Testing a 2-RDM bound against second-order perturbation theory: 10 electrons in 8 orbitals of [H₃C···H···OCH₃]⁻ with H1 1.48 Å from C2 and 1.08 Å from O

The reacting complex [H₃C···H···OCH₃]⁻, with H1 1.48 Å from C2 and 1.08 Å from O, in a straight line. We keep 10 electrons in 8 localized RHF/cc-pVDZ orbitals, and freeze the other 18. Filled in the mean field: 1 = σ(C2–H3), 2 = σ(C2–H4), 3 = σ(C2–H5), 4 = σ(H1–C2), 5 = p(O). Empty: 6 = σ*(C2–H4), 7 = σ*(C2–H5), 8 = σ*(C2–H3).

H = Σ h_pq E_pq + ½ Σ (pq|rs)(E_pq E_rs − δ_qr E_ps), where E_pq = a_p†a_q + b_p†b_q, and a and b annihilate up and down electrons. Our bounds are for this finite model, defined by these rounded integrals, with h_pq = h_qp, (pq|rs) = (qp|rs) = (rs|pq) and all others zero. Repulsion integrals under 15 were replaced by their mean field. All energies are in millihartree.
h11 = −3750, h22 = −3752, h33 = −3752, h44 = −3660, h55 = −2538, h66 = −3019, h77 = −3019, h88 = −3015, h12 = −152, h13 = −152, h14 = −109, h16 = −62, h17 = −62, h18 = −522, h23 = −152, h24 = −110, h25 = −6, h26 = −521, h27 = −62, h28 = −62, h34 = −110, h35 = 6, h36 = −62, h37 = −521, h38 = −62, h46 = 27, h47 = 27, h48 = 26, h67 = 83, h68 = 84, h78 = 84
(11|11) = 674, (11|22) = 388, (11|33) = 388, (11|44) = 414, (11|55) = 177, (11|66) = 413, (11|77) = 413, (11|88) = 621, (22|22) = 674, (22|33) = 388, (22|44) = 414, (22|55) = 178, (22|66) = 621, (22|77) = 413, (22|88) = 413, (33|33) = 674, (33|44) = 414, (33|55) = 178, (33|66) = 413, (33|77) = 621, (33|88) = 413, (44|44) = 577, (44|55) = 256, (44|66) = 438, (44|77) = 438, (44|88) = 438, (55|55) = 736, (55|66) = 181, (55|77) = 181, (55|88) = 180, (66|66) = 625, (66|77) = 442, (66|88) = 442, (77|77) = 625, (77|88) = 442, (88|88) = 626
(12|12) = 15, (13|13) = 15, (14|14) = 25, (16|16) = 20, (17|17) = 20, (18|18) = 148, (23|23) = 15, (24|24) = 24, (26|26) = 148, (27|27) = 20, (28|28) = 20, (34|34) = 24, (36|36) = 20, (37|37) = 148, (38|38) = 20, (46|46) = 26, (47|47) = 26, (48|48) = 26, (67|67) = 24, (68|68) = 24, (78|78) = 24
(11|12) = 20, (11|13) = 20, (11|26) = 89, (11|28) = 31, (11|37) = 89, (11|38) = 31, (11|46) = −21, (11|47) = −21, (11|48) = 29, (11|67) = −27, (22|12) = 20, (22|16) = 31, (22|18) = 88, (22|23) = 20, (22|36) = 31, (22|37) = 89, (22|46) = 29, (22|47) = −21, (22|48) = −21, (22|78) = −27, (33|13) = 20, (33|17) = 31, (33|18) = 88, (33|23) = 20, (33|26) = 89, (33|27) = 31, (33|46) = −21, (33|47) = 29, (33|48) = −21, (33|68) = −27, (44|14) = 30, (44|18) = 93, (44|24) = 30, (44|26) = 93, (44|34) = 30, (44|37) = 93, (44|67) = −23, (44|68) = −23, (44|78) = −23, (55|18) = 16, (55|26) = 15, (55|37) = 15, (66|16) = 22, (66|18) = 102, (66|36) = 22, (66|37) = 102, (66|46) = 19, (66|78) = −21, (77|17) = 22, (77|18) = 102, (77|26) = 102, (77|27) = 22, (77|47) = 19, (77|68) = −21, (88|26) = 102, (88|28) = 22, (88|37) = 102, (88|38) = 22, (88|48) = 19, (88|67) = −21
(12|16) = 15, (12|28) = 15, (13|17) = 15, (13|38) = 15, (14|48) = 19, (16|68) = 19, (17|78) = 19, (18|26) = 38, (18|37) = 38, (23|27) = 15, (23|36) = 15, (24|46) = 19, (26|37) = 38, (27|67) = 19, (28|68) = 19, (34|47) = 19, (36|67) = 19, (38|78) = 19

To see why a bound on the energy E of the lowest singlet is loose, we weaken the correlation. Let F = Σ ε_p n_p, where ε is the diagonal of the Fock matrix, and replace H by F + λ(H − F). Does the bound get the energy right to second order in λ, and which conditions make it do so? The variational 2-RDM (two-electron reduced density matrix) lower bound, or bootstrap, is a semidefinite program. Its unknowns are the one- and two-body moments (expectation values), and it minimizes ⟨H⟩ under conditions that the true state meets. The moments that it finds, the minimizer, need not be those of any state. They can be taken real, and averaged over spin rotations. We start with the sum rules ⟨N⟩ = 10, ⟨E_pq N⟩ = 10⟨E_pq⟩ and ⟨S²⟩ = 0, and with ⟨O†O⟩ ≥ 0 for every O that removes two electrons (the P condition), adds two (Q) or moves one (G). At each step we try further conditions, shortlist them by their results, and from that list keep the cheapest that gains at least three quarters as much as the best, as λ → 0 when we aim at weak coupling and otherwise at λ = 1. But if we aim at weak coupling and some get the second order right, we keep the cheapest of those.

For orbital 1, say, α1 = a1†a1, β1 = b1†b1, α1′ = 1 − α1, n1 = E11, m1 = 2 − n1, S1 is its spin, and z1 and d1 project on zero and double occupation. A configuration lists the number of electrons in each orbital. The upper bound comes from a trial state, here the lowest singlet eigenvector, at −19071.971. Its main configurations, with their weights rounded down, are 22222000 97.4%, 20222200 0.71%, 22022020 0.71%, 02222002 0.70%, 11222101 0.08%, 12122011 0.08%. Numbers are computed in floating point unless they are called proved. Proved bounds are rounded outwards. Unproved energies and gains can be off by 1 in their last digit, as we round them so that they add up. Working uses the printed numbers, an expectation value given without working uses the unrounded moments, and a 0 may be a small number rounded.

The ε_p = h_pp + Σ_i [2(pp|ii) − (pi|pi)], summed over filled i, are −397, −396, −396, −160, −224, 899, 899 and 901. The mean-field determinant has ⟨H⟩ = −19025.
Second-order perturbation theory lowers the energy by λ² times the sum over excitations of a squared matrix element divided by the rise in F. That is 148²/2590 ≈ 8.46 for 22→66, 148²/2590 ≈ 8.46 for 33→77, 148²/2596 ≈ 8.44 for 11→88, 4·38²/2590 ≈ 2.23 for 23→67, 4·38²/2593 ≈ 2.23 for 12→68, 4·38²/2593 ≈ 2.23 for 13→78, 26²/2118 ≈ 0.32 for 44→66, 26²/2118 ≈ 0.32 for 44→77 and 1.26 for the rest, which add up to 33.95.

At λ = 1, ½ and ¼, the lowest singlet's energy less the determinant's, divided by λ², is −46.971, −39.019 and −36.235. The gaps that P, Q and G leave, divided by λ², are 2.759, 1.467 and 1.123. Their limit as λ → 0 comes from another semidefinite program, for the first- and second-order changes in the moments, and is 0.926. It isn't zero, so P, Q and G get even the second-order energy wrong.

Step 1. We aim at weak coupling, and look at λ = ¼, with the lowest eigenvector there as the trial state. We show a few of the moments, rounded, in units of 10⁻⁶. We mostly pick ones that differ a lot from the trial state's, or that a test below depends on.
moment | meaning | trial state | minimizer
m1n8 | holes in σ(C2–H3) times electrons in σ*(C2–H3) | 1067 | 1171
m2m3 | holes in σ(C2–H4) times holes in σ(C2–H5) | 56 | 166
n6n7 | electrons in σ*(C2–H4) times electrons in σ*(C2–H5) | 56 | 201
n6n8 | electrons in σ*(C2–H4) times electrons in σ*(C2–H3) | 56 | 200
E32² | a pair from σ(C2–H4) to σ(C2–H5) | 126 | 270
E61² | a pair from σ(C2–H3) to σ*(C2–H4) | −3847 | −7706
E86² | a pair from σ*(C2–H4) to σ*(C2–H3) | 147 | 291
Against the trial state, the minimizer changes the terms of H that move no electrons by +0.074. Among the others, it saves most on moving a pair from σ(C2–H3) to σ*(C2–H4) (−0.019), then a pair from σ(C2–H3) to σ*(C2–H5) (−0.019), then a pair from σ(C2–H4) to σ*(C2–H5) (−0.019).
With K = n6 + n7 + n8 electrons excited, ⟨K(K − 1)⟩/⟨K⟩ would be 1 for double excitations alone. It is 1.00 in the trial state and 1.49 in the minimizer, whose excitations come in larger bunches.

To leading order, a double excitation's probability is the square of its amplitude, the moment that moves two electrons from given filled to given empty spin orbitals. So the sum of those squares, divided by half the number of excited electrons, should be at most 1 to that order. It is 0.999 in the trial state and 1.045 in the minimizer, which gets more amplitude than it pays for in excited electrons.

To find the numbered tests, we scan thousands of simple inequalities at the minimizer, and pick a few that it breaks, favouring short ones with a large estimated gain.

Erdahl's T1 condition is ⟨O†O + OO†⟩ ≥ 0 for any sum O of products of three annihilators. The three-body terms cancel.
(1) This tests the amplitude for moving a pair from σ*(C2–H4) to σ*(C2–H3) with the T1 operators u = a1a8b8, v = a1a6b6 and w = a1a7b7, writing (u,v) for ⟨u†v + vu†⟩.
(u,u) = ⟨α1α8β8 + α1′α8′β8′⟩ = ⟨½ m1 + d8 − ½ m1n8⟩ = ½(626) + 282 − ½(1171) = 9.5
(v,v) = ⟨α1α6β6 + α1′α6′β6′⟩ = ⟨½ m1 + d6 − ½ m1n6⟩ = ½(626) + 284 − ½(183) = 505.5
(w,w) = ⟨α1α7β7 + α1′α7′β7′⟩ = ⟨½ m1 + d7 − ½ m1n7⟩ = ½(626) + 284 − ½(183) = 505.5
(u,v) = ⟨a8†b8†b6a6⟩ = ⟨½ E86²⟩ = ½(291) = 145.5
(u,w) = ⟨a8†b8†b7a7⟩ = ⟨½ E87²⟩ = ½(291) = 145.5
(v,w) = ⟨a7†b7†b6a6⟩ = ⟨½ E76²⟩ = ½(292) = 146
For O = 5u − v − w, (O,O) = 25(9.5) + 505.5 + 505.5 − 10(145.5) − 10(145.5) + 2(146) = −1369.5, which is impossible. The trial state gives 356.

T2 is like T1, but for products of a creator followed by two annihilators.
(2) This tests the amplitude for moving a pair from σ(C2–H4) to σ(C2–H5) with the T2 operators u = E23a7, v = E32a7 and w = E67a7.
(u,u) = ⟨m3 − ½ m2m3 + ½ m2n7 − ½ m3n7 − 2 S2·S3⟩ = 629 − ½(166) + ½(184) − ½(1175) − 2(7) = 36.5
(v,v) = ⟨m2 − ½ m2m3 − ½ m2n7 + ½ m3n7 − 2 S2·S3⟩ = 629 − ½(166) − ½(184) + ½(1175) − 2(7) = 1027.5
(w,w) = ⟨½ n6 + d7 − ½ n6n7⟩ = ½(650) + 284 − ½(201) = 508.5
(u,v) = ⟨E32²⟩ = 270
(u,w) = ⟨½ E23E76⟩ = ½(−281) = −140.5
(v,w) = ⟨½ E32E76⟩ = ½(−40) = −20
For O = 4u − v + w, (O,O) = 16(36.5) + 1027.5 + 508.5 − 8(270) + 8(−140.5) − 2(−20) = −1124, which is impossible. The trial state gives 748.

T2′ extends T2 by letting each of its two squares add its own single annihilators, on any of the same orbitals, to O. Braces limit O to some orbitals. Three sets in braces give the orbitals for each of O's three factors. Doublet or quartet limits O to that spin. We can ask that a few orbitals have a positive reduced density matrix, with only the electron numbers and spins that the other orbitals can complete. Its higher moments are new unknowns, shared with any other condition on those orbitals.
A condition's cost is its number of Lagrange multipliers: one for an equation or inequality, and r(r + 1)/2 for each spin block with r rows, which makes 6304 for P, Q and G.
Several candidates are chosen in advance, with each factor on all the filled or all the empty orbitals. They include two blocks of T2′ that we already expect, together, to get the second order right. To search for good orbitals for another condition, we estimate the gains of many choices at the λ that we look at, solve with up to three of the most promising, and list the best at that λ. Other candidates may just take the orbitals of a numbered test. In all we solve with 15 conditions, and list 13.
condition | cost | gap/λ² at 1 | at ½ | at ¼ | as λ → 0
(2) with any coefficients | 6 | 2.748 | 1.460 | 1.120 | 0.926
T1 on {6,7,8}{6,7,8}{1,2,3,7,8} | 685 | 1.897 | 0.701 | 0.396 | 0.218
density matrix of {1,6,7,8} | 902 | 2.211 | 1.032 | 0.754 | 0.607
density matrix of {1,3,7,8} | 902 | 2.216 | 0.942 | 0.636 | 0.461
T2′ on {1,2,3,4,5}†{6,7,8}{6,7,8} | 2011 | 2.322 | 0.785 | 0.337 | 0.001
T1 on {1,2,4,6,7,8} | 2695 | 1.687 | 0.662 | 0.430 | 0.319
T2′ on {1,3,7,8} | 2928 | 2.371 | 1.178 | 0.875 | 0.681
T1 on {1,2,3,4,5}{1,2,3,4,5}{6,7,8} | 3315 | 1.672 | 0.523 | 0.251 | 0.139
T2 on {6,7,8}†{1,2,3,4,5}{1,2,3,4,5} | 3315 | 2.759 | 1.467 | 1.123 | 0.926
T2′ on {6,7,8}†{1,2,3,4,5}{1,2,3,4,5} | 4651 | 2.573 | 0.926 | 0.429 | 0.127
T2′ on {1,2,3,4,5}†{6,7,8}{6,7,8} plus T2′ on {6,7,8}†{1,2,3,4,5}{1,2,3,4,5} | 6662 | 2.301 | 0.778 | 0.335 | 0.000
T2 on {1,2,3,4,5}†{1,2,3,4,5}{6,7,8} | 14175 | 1.627 | 0.626 | 0.416 | 0.273
doublet T1 | 14196 | 0.785 | 0.202 | 0.086 | 0.033
The cheapest that gets the second order right, to these digits, is T2′ on {1,2,3,4,5}†{6,7,8}{6,7,8} plus T2′ on {6,7,8}†{1,2,3,4,5}{1,2,3,4,5}. We keep T2′ on {1,2,3,4,5}†{6,7,8}{6,7,8} plus T2′ on {6,7,8}†{1,2,3,4,5}{1,2,3,4,5}.

Step 2. We aim at full strength, and look at λ = 1. The unit is now 10⁻⁴.
moment | meaning | trial state | minimizer
n6n7 | electrons in σ*(C2–H4) times electrons in σ*(C2–H5) | 13 | 120
n6n8 | electrons in σ*(C2–H4) times electrons in σ*(C2–H3) | 13 | 119
E62² | a pair from σ(C2–H4) to σ*(C2–H4) | −1698 | −1746
E73² | a pair from σ(C2–H5) to σ*(C2–H5) | −1698 | −1746
E86² | a pair from σ*(C2–H4) to σ*(C2–H3) | 33 | 61
Against the trial state, the minimizer changes the terms of H that move no electrons by +4.39. Among the others, it saves most on moving a pair from σ(C2–H4) to σ*(C2–H4) (−0.71), then a pair from σ(C2–H5) to σ*(C2–H5) (−0.71), then a pair from σ(C2–H3) to σ*(C2–H3) (−0.71).
⟨K(K − 1)⟩/⟨K⟩ is 2.15, against 1.04 in the trial state.

(3) This tests the amplitude for moving two electrons from σ(C2–H3) and σ*(C2–H4) to σ(C2–H4) and σ*(C2–H3) with the T2 operators u = b6†a1a8, v = b8†a2a8 and w = b8†a1a6.
(u,u) = ⟨α1β6′α8 + α1′β6α8′⟩ = ⟨½ n8 + ¼ m1n6 − ¼ m1n8 − ¼ n6n8 + ⅓ S1·S6 + ⅓ S1·S8 + ⅓ S6·S8⟩ = ½(192) + ¼(109) − ¼(346) − ¼(119) + ⅓(−3) + ⅓(−11) + ⅓(3) ≈ 3.3
(v,v) = ⟨α2α8β8′ + α2′α8′β8⟩ = ⟨½ n8 − d8 + ⅔ S2·S8⟩ = ½(192) − 88 + ⅔(−3) = 6
(w,w) = ⟨α1α6β8′ + α1′α6′β8⟩ = ⟨½ n6 − ¼ m1n6 + ¼ m1n8 − ¼ n6n8 + ⅓ S1·S6 + ⅓ S1·S8 + ⅓ S6·S8⟩ = ½(194) − ¼(109) + ¼(346) − ¼(119) + ⅓(−3) + ⅓(−11) + ⅓(3) ≈ 123
(u,v) = ⟨−a1†b8†b6a2⟩ = ⟨−⅓ E12E86 − ⅙ E82E16⟩ = −⅓(−6) − ⅙(−5) ≈ 2.8
(u,w) = ⟨−a8†b8†b6a6⟩ = ⟨−½ E86²⟩ = −½(61) = −30.5
(v,w) = ⟨a2†a8†a6a1⟩ = ⟨⅙ E21E86 − ⅙ E81E26⟩ = ⅙(−61) − ⅙(127) ≈ −31
For O = 2u + 2v + w, (O,O) = 4(3.3) + 4(6) + 123 + 8(2.8) + 4(−30.5) + 4(−31) ≈ −63, which is impossible. The trial state gives 43.

We solve with 8 conditions, and list 6.
condition | cost | gap/λ² at 1 | at ½ | at ¼ | as λ → 0
T2 on {6,8}†{1,2}{6,8} | 172 | 2.251 | 0.761 | 0.329 | 0.000
T2′ on {1,2,6,8} | 2928 | 2.009 | 0.668 | 0.286 | 0.000
T2 on {6,7,8}†{1,2,3,4,5}{6,7,8} | 5130 | 1.525 | 0.496 | 0.215 | 0.000
quartet T2 on {1,2,3,4,6,7,8}†{1,3,6,7,8}{2,3,6,7,8} | 5565 | 1.060 | 0.290 | 0.112 | 0.000
T2′ on {1,3,6,7,8}†{6,7,8}{1,3,6,7} | 7140 | 1.703 | 0.524 | 0.219 | 0.000
T2 on {1,2,3,4,5}†{1,2,3,4,5}{6,7,8} | 14175 | 1.536 | 0.480 | 0.210 | 0.000
We keep quartet T2 on {1,2,3,4,6,7,8}†{1,3,6,7,8}{2,3,6,7,8}.

Step 3. We aim at full strength, and look at λ = 1.
moment | meaning | trial state | minimizer
m1n8 | holes in σ(C2–H3) times electrons in σ*(C2–H3) | 311 | 327
n6n8 | electrons in σ*(C2–H4) times electrons in σ*(C2–H3) | 13 | 46
n7n8 | electrons in σ*(C2–H5) times electrons in σ*(C2–H3) | 13 | 46
E41² | a pair from σ(C2–H3) to σ(H1–C2) | 29 | 38
E81² | a pair from σ(C2–H3) to σ*(C2–H3) | −1691 | −1716
Against the trial state, the minimizer changes the terms of H that move no electrons by +2.19. Among the others, it saves most on moving a pair from σ(C2–H3) to σ*(C2–H3) (−0.38), then a pair from σ(C2–H4) to σ*(C2–H4) (−0.38), then a pair from σ(C2–H5) to σ*(C2–H5) (−0.38).
⟨K(K − 1)⟩/⟨K⟩ is 1.39, against 1.04 in the trial state.

(4) This tests the amplitude for moving a pair from σ(C2–H3) to σ(H1–C2) with the T1 operators u = a1b1a8, v = a1a3b7 and w = a4b4a8.
(u,u) = ⟨α1β1α8 + α1′β1′α8′⟩ = ⟨½ n8 + z1 − ½ m1n8⟩ = ½(184) + 76 − ½(327) = 4.5
(v,v) = ⟨α1α3β7 + α1′α3′β7′⟩ = ⟨½ n7 + ¼ m1m3 − ¼ m1n7 − ¼ m3n7 + ⅓ S1·S3 − ⅓ S1·S7 − ⅓ S3·S7⟩ = ½(185) + ¼(33) − ¼(41) − ¼(330) + ⅓(−2) − ⅓(0) − ⅓(−13) ≈ 11.7
(w,w) = ⟨α4β4α8 + α4′β4′α8′⟩ = ⟨½ n8 + z4 − ½ m4n8⟩ = ½(184) + 10 − ½(30) = 87
(u,v) = ⟨−a8†b1†b7a3⟩ = ⟨−⅙ E13E87 − ⅓ E83E17⟩ = −⅙(−8) − ⅓(−8) = 4
(u,w) = ⟨a4†b4†b1a1⟩ = ⟨½ E41²⟩ = ½(38) = 19
(v,w) = 0
For O = 10u − 3v − 2w, (O,O) = 100(4.5) + 9(11.7) + 4(87) − 60(4) − 40(19) + 12(0) ≈ −97, which is impossible. The trial state gives 205.

We solve with 8 conditions, and list 6.
condition | cost | gap/λ² at 1 | at ½ | at ¼ | as λ → 0
(4) with any coefficients | 6 | 1.056 | 0.288 | 0.111 | 0.000
density matrix of {1,3,4,8} | 902 | 0.988 | 0.255 | 0.095 | 0.000
T1 on {1,2,3,4,5}{6,7,8}{6,7,8} | 1155 | 1.057 | 0.280 | 0.104 | 0.000
T2 on {6,7,8}†{1,2,3,4,5}{6,7,8} | 5130 | 1.013 | 0.288 | 0.112 | 0.000
T1 on {1,2,3,4,6,7,8} | 6958 | 0.579 | 0.118 | 0.038 | 0.000
T2 on {1,2,3,4,7,8}†{1,3,4,8}{1,3,4,7,8} | 12270 | 0.914 | 0.228 | 0.086 | 0.000
We keep T1 on {1,2,3,4,6,7,8}.

Step 4. We aim at full strength, and look at λ = 1.
moment | meaning | trial state | minimizer
n6n7 | electrons in σ*(C2–H4) times electrons in σ*(C2–H5) | 13 | 35
n6n8 | electrons in σ*(C2–H4) times electrons in σ*(C2–H3) | 13 | 35
n7n8 | electrons in σ*(C2–H5) times electrons in σ*(C2–H3) | 13 | 35
E62² | a pair from σ(C2–H4) to σ*(C2–H4) | −1698 | −1716
E73² | a pair from σ(C2–H5) to σ*(C2–H5) | −1698 | −1716
Against the trial state, the minimizer changes the terms of H that move no electrons by +1.51. Among the others, it saves most on moving a pair from σ(C2–H4) to σ*(C2–H4) (−0.28), then a pair from σ(C2–H5) to σ*(C2–H5) (−0.28), then a pair from σ(C2–H3) to σ*(C2–H3) (−0.27).
⟨K(K − 1)⟩/⟨K⟩ is 1.28, against 1.04 in the trial state.

condition | cost | gap/λ² at 1 | at ½ | at ¼ | as λ → 0
T1 on {1,2,3,4,5}{1,2,3,4,5}{6,7,8} | 3315 | 0.579 | 0.118 | 0.038 | 0.000
T2 on {1,2,3,4,5}†{1,2,3,4,5}{6,7,8} | 14175 | 0.556 | 0.118 | 0.038 | 0.000
T2′ on {1,2,3,4,6,7,8}†{6,7,8}{1,2,3,4} | 20223 | 0.504 | 0.102 | 0.033 | 0.000
doublet T2 on {2,4,6,7,8}†{1,2,3,4,6}{2,4,6,7,8} | 21115 | 0.483 | 0.099 | 0.031 | 0.000
We keep T2′ on {1,2,3,4,6,7,8}†{6,7,8}{1,2,3,4}.

At λ = 1 the gap is now 0.504, and the error in the second-order energy has gone from 0.926 to 0.000. Leaving out each addition in turn would lose 0.042, 0.032, 0.236 and 0.075 at λ = 1. For comparison, P, Q and G would leave 0.785 with all of T1 at a cost of 15792, or 0.031 with all of T2′ at a cost of 164856.

For the conditions that we kept, the Lagrange multipliers write H as a constant plus terms with nonnegative expectation values (a sum-of-squares certificate, too long to print). Rounding them and the trial state, checking in exact arithmetic and rounding the result outwards proves −19072.476 ≤ E ≤ −19071.970.
Evaluating the certificate in the trial state shows where the remaining gap is, rounded so as to add up: 0.007 in P, 0.028 in Q, 0.178 in G, 0.023 in T2′ on {1,2,3,4,5}†{6,7,8}{6,7,8} plus T2′ on {6,7,8}†{1,2,3,4,5}{1,2,3,4,5}, 0.050 in quartet T2 on {1,2,3,4,6,7,8}†{1,3,6,7,8}{2,3,6,7,8}, 0.077 in T1 on {1,2,3,4,6,7,8} and 0.141 in T2′ on {1,2,3,4,6,7,8}†{6,7,8}{1,2,3,4}.